A waveguide of width 4 with two bulges

x | 0 | 2 | 4 | 6 | 12 | 13 | 17 | 20
ceiling | 4 | 2 | 2 | 4 | 1 | 2 | 1 | −2
floor | 0 | −1 | −3 | −2 | −3 | −5 | −6 | −6

Two hard walls run straight between these heights, and level beyond them. Bound the eigenvalues λₙ of −∇² below the continuum.

Bounds are rounded outwards (lower ones down, upper ones up), and all levels with the potential V are rounded down. Gaps and percentages come from the printed numbers, and those over 300% keep two significant digits.

The continuum's edge is π²/16 = 0.6168503. A cross-section of width w costs at least V = π²/w², so the lowest level of −f″ + Vf is a lower bound. Trial states f(x) times the local transverse ground state instead see W = V + (π²(a² + ab + b²)/3 + (a − b)²/4)/w², where a and b are the floor's and ceiling's slopes. So every level of −f″ + Wf is an upper bound (Born–Huang).

x | w | a, b | Ww²
0 to 2 | 4 to 3 | −1/2, −1 | 19π²/12 + 1/16 = 15.69
2 to 4 | 3 to 5 | −1, 0 | 4π²/3 + 1/4 = 13.41
4 to 6 | 5 to 6 | 1/2, 1 | 19π²/12 + 1/16 = 15.69
6 to 12 | 6 to 4 | −1/6, −1/2 | 121π²/108 + 1/36 = 11.09
12 to 13 | 4 to 7 | −2, 1 | 2π² + 9/4 = 21.99
13 to 17 | 7 | −1/4, −1/4 | 17π²/16 = 10.49
17 to 20 | 7 to 4 | 0, −1 | 4π²/3 + 1/4 = 13.41

At the energy edge − κ², the solution that decays on the left starts with f′/f = κ. By Sturm, a level lies lower exactly if f has a node or ends with f′/f < −κ. In unit steps, integrate with each step's least V at κ = 0.58, and with its largest W at κ = 0.46. The integration carries unrounded values.

to x | w there | least V | f′/f | largest W | f′/f
1 | 7/2 | 0.617 | 0.580 | 1.281 | 0.842
2 | 3 | 0.806 | 0.688 | 1.743 | 1.121
3 | 4 | 0.617 | 0.612 | 1.490 | 1.051
4 | 5 | 0.395 | 0.454 | 0.838 | 0.744
5 | 11/2 | 0.326 | 0.345 | 0.628 | 0.562
6 | 6 | 0.274 | 0.252 | 0.519 | 0.435
7 | 17/3 | 0.274 | 0.196 | 0.345 | 0.259
8 | 16/3 | 0.307 | 0.186 | 0.390 | 0.193
9 | 5 | 0.347 | 0.213 | 0.443 | 0.194
10 | 14/3 | 0.395 | 0.268 | 0.509 | 0.248
11 | 13/3 | 0.453 | 0.344 | 0.590 | 0.342
12 | 4 | 0.526 | 0.433 | 0.693 | 0.461
13 | 7 | 0.201 | 0.244 | 1.374 | 0.890
14 | 7 | 0.201 | 0.130 | 0.214 | 0.351
15 | 7 | 0.201 | 0.043 | 0.214 | 0.107
16 | 7 | 0.201 | −0.037 | 0.214 | −0.088
17 | 7 | 0.201 | −0.122 | 0.214 | −0.322
18 | 6 | 0.201 | −0.233 | 0.372 | −0.528
19 | 5 | 0.274 | −0.312 | 0.536 | −0.813
20 | 4 | 0.395 | −0.288 | 0.838 | −1.508

The first ends above −0.58 with no node, so no level is below 0.2804. The second ends below −0.46, so λ₁ ≤ 0.4053. These and finer steps give these levels, where with V only the first is a bound:

step | levels with V | with W
1 | 0.2869, 0.3948, 0.5137 | 0.4001, 0.5491
1/4 | 0.3019, 0.4163, 0.5480 | 0.3694, 0.5187
1/32 | 0.3070, 0.4232, 0.5593 | 0.3621, 0.5105

Cutting off a lead 1.5 widths down with a Robin wall of coefficient κ leaves a tail that costs at least its threshold minus κ². So λₙ is at least the smaller of that and the cut region's n-th level, which finite elements bound by Lehmann–Goerisch. The same functions, with tails that decay at the rate κ, give upper bounds. Binding is the edge minus the upper bound.

n | κ | lower | upper | binding/edge | gap/binding
1 | 0.5143 | 0.352265 | 0.352267 | 42.9% | 0.00076%
2 | 0.381 | 0.471637 | 0.471640 | 23.5% | 0.0021%
3 | 0.1293 | 0.600115 | 0.600123 | 2.71% | 0.048%

Neumann cuts at x = 0 and 20 leave level 4 at or above 0.7602, so exactly three levels lie below the edge. Of the binding energies of the first three, in steps of 1/32, V gives 117%, 133% and 340%, and W gives 96%, 73% and nothing.